Kerr modes with frequency doubling on a star with four arms

The a are boson annihilation operators, with no limit on the numbers n = a†a. Enclose the lowest eigenvalue E₀ of
  (a) H = a₄†a₄ + a₅†a₅ + 3a₁†²a₁² + 3a₂†²a₂² + 3a₃†²a₃² + 2a₄†²a₄² + 2a₅†²a₅² − (8a₄² + 8a₅² + a₂†²a₁ + a₃†²a₁ + 2a₄†²a₁ + 2a₅†²a₁ + h.c.)
  (b) H = 4a₁†a₁ − 2a₂†a₂ − 2a₃†a₃ − 2a₄†a₄ − 2a₅†a₅ + 2a₁†²a₁² + 2a₂†²a₂² + 2a₃†²a₃² + 2a₄†²a₄² + 2a₅†²a₅² − (3a₁² + 6a₂² + 6a₃² + 6a₄² + 6a₅² + 2a₂†²a₁ + 2a₃†²a₁ + 2a₄†²a₁ + 2a₅†²a₁ + h.c.)
  (c) H = −2a₁†a₁ − 4a₂†a₂ − 4a₃†a₃ − 4a₄†a₄ − 4a₅†a₅ + 3a₁†²a₁² + a₂†²a₂² + a₃†²a₃² + a₄†²a₄² + a₅†²a₅² − (3a₁² + 3a₂² + 3a₃² + 3a₄² + 3a₅² + a₂†²a₁ + a₃†²a₁ + a₄†²a₁ + a₅†²a₁ + h.c.)

Bounds are rounded outwards (lower ones down, upper ones up). Percentages come from the rounded numbers as printed.

(a) With |A|² = A†A, put each term that changes the n's into a square:
  (1/3)|a₁ − 3a₂²|² = (1/3)a₁†a₁ + 3a₂†²a₂² − (a₂†²a₁ + h.c.)
  (1/3)|a₁ − 3a₃²|² = (1/3)a₁†a₁ + 3a₃†²a₃² − (a₃†²a₁ + h.c.)
  (1/2)|4a₁ − a₄²|² = 8a₁†a₁ + (1/2)a₄†²a₄² − (2a₄†²a₁ + h.c.)
  (1/2)|4a₁ − a₅²|² = 8a₁†a₁ + (1/2)a₅†²a₅² − (2a₅†²a₁ + h.c.)
  (4/11)|−11 + 2a₄²|² = 44 + (16/11)a₄†²a₄² − (8a₄² + h.c.)
  (4/11)|−11 + 2a₅²|² = 44 + (16/11)a₅†²a₅² − (8a₅² + h.c.)
Since a†²a² = n(n − 1), what is left is −88 and a function of each whole number n:
  3n₁(n₁ − 1) − (50/3)n₁ ≥ −32, at n₁ = 3
  nothing on site 2
  nothing on site 3
  (1/22)n₄(n₄ − 1) + n₄ ≥ 0, at n₄ = 0
  (1/22)n₅(n₅ − 1) + n₅ ≥ 0, at n₅ = 0
The squares are nonnegative, so adding all this gives E₀ ≥ −120.

For an upper bound, take coherent states with α = (1.6, 0.8, 0.8, 2.4, 2.4), which replace each a and a† by its α. Then ⟨H⟩ = 5.76 + 5.76 + 3·6.5536 + 3·0.4096 + 3·0.4096 + 2·33.1776 + 2·33.1776 − 16·5.76 − 16·5.76 − 2·1.024 − 2·1.024 − 4·9.216 − 4·9.216 = −95.7952.

Hence −120 ≤ E₀ ≤ −95.7952, a gap of 25% of the trial energy's depth below the vacuum (at 0).

(b) Take
  (2/3)|3a₁ − a₂²|² = 6a₁†a₁ + (2/3)a₂†²a₂² − (2a₂†²a₁ + h.c.)
  (2/3)|3a₁ − a₃²|² = 6a₁†a₁ + (2/3)a₃†²a₃² − (2a₃†²a₁ + h.c.)
  (2/3)|3a₁ − a₄²|² = 6a₁†a₁ + (2/3)a₄†²a₄² − (2a₄†²a₁ + h.c.)
  (2/3)|3a₁ − a₅²|² = 6a₁†a₁ + (2/3)a₅†²a₅² − (2a₅†²a₁ + h.c.)
  (1/2)|−6 + a₁²|² = 18 + (1/2)a₁†²a₁² − (3a₁² + h.c.)
  (6/5)|−5 + a₂²|² = 30 + (6/5)a₂†²a₂² − (6a₂² + h.c.)
  (6/5)|−5 + a₃²|² = 30 + (6/5)a₃†²a₃² − (6a₃² + h.c.)
  (6/5)|−5 + a₄²|² = 30 + (6/5)a₄†²a₄² − (6a₄² + h.c.)
  (6/5)|−5 + a₅²|² = 30 + (6/5)a₅†²a₅² − (6a₅² + h.c.)
What is left is −138 and
  (3/2)n₁(n₁ − 1) − 20n₁ ≥ −77, at n₁ = 7
  (2/15)n₂(n₂ − 1) − 2n₂ ≥ −128/15, at n₂ = 8
  (2/15)n₃(n₃ − 1) − 2n₃ ≥ −128/15, at n₃ = 8
  (2/15)n₄(n₄ − 1) − 2n₄ ≥ −128/15, at n₄ = 8
  (2/15)n₅(n₅ − 1) − 2n₅ ≥ −128/15, at n₅ = 8
So E₀ ≥ −3737/15 ≥ −249.1334.

For an upper bound, take coherent states with α = (2.5, 2.5, 2.5, 2.5, 2.5). Then ⟨H⟩ = 4·6.25 − 2·6.25 − 2·6.25 − 2·6.25 − 2·6.25 + 2·39.0625 + 2·39.0625 + 2·39.0625 + 2·39.0625 + 2·39.0625 − 6·6.25 − 12·6.25 − 12·6.25 − 12·6.25 − 12·6.25 − 4·15.625 − 4·15.625 − 4·15.625 − 4·15.625 = −221.875.

Hence −249.1334 ≤ E₀ ≤ −221.875, a gap of 12% of the trial energy's depth below the vacuum (at 0).

(c) Take
  (1/3)|3a₁ − a₂²|² = 3a₁†a₁ + (1/3)a₂†²a₂² − (a₂†²a₁ + h.c.)
  (1/4)|4a₁ − a₃²|² = 4a₁†a₁ + (1/4)a₃†²a₃² − (a₃†²a₁ + h.c.)
  (1/4)|4a₁ − a₄²|² = 4a₁†a₁ + (1/4)a₄†²a₄² − (a₄†²a₁ + h.c.)
  (1/4)|4a₁ − a₅²|² = 4a₁†a₁ + (1/4)a₅†²a₅² − (a₅†²a₁ + h.c.)
  (3/4)|−4 + a₁²|² = 12 + (3/4)a₁†²a₁² − (3a₁² + h.c.)
  (3/8)|−8 + a₂²|² = 24 + (3/8)a₂†²a₂² − (3a₂² + h.c.)
  (3/7)|−7 + a₃²|² = 21 + (3/7)a₃†²a₃² − (3a₃² + h.c.)
  (3/7)|−7 + a₄²|² = 21 + (3/7)a₄†²a₄² − (3a₄² + h.c.)
  (3/7)|−7 + a₅²|² = 21 + (3/7)a₅†²a₅² − (3a₅² + h.c.)
What is left is −99 and
  (9/4)n₁(n₁ − 1) − 17n₁ ≥ −41, at n₁ = 4
  (7/24)n₂(n₂ − 1) − 4n₂ ≥ −63/4, at n₂ = 7
  (9/28)n₃(n₃ − 1) − 4n₃ ≥ −29/2, at n₃ = 7
  (9/28)n₄(n₄ − 1) − 4n₄ ≥ −29/2, at n₄ = 7
  (9/28)n₅(n₅ − 1) − 4n₅ ≥ −29/2, at n₅ = 7
So E₀ ≥ −797/4 = −199.25.

For an upper bound, take coherent states with α = (2, 2.5, 2.5, 2.5, 2.5). Then ⟨H⟩ = −2·4 − 4·6.25 − 4·6.25 − 4·6.25 − 4·6.25 + 3·16 + 39.0625 + 39.0625 + 39.0625 + 39.0625 − 6·4 − 6·6.25 − 6·6.25 − 6·6.25 − 6·6.25 − 2·12.5 − 2·12.5 − 2·12.5 − 2·12.5 = −177.75.

Hence −199.25 ≤ E₀ ≤ −177.75, a gap of 12% of the trial energy's depth below the vacuum (at 0).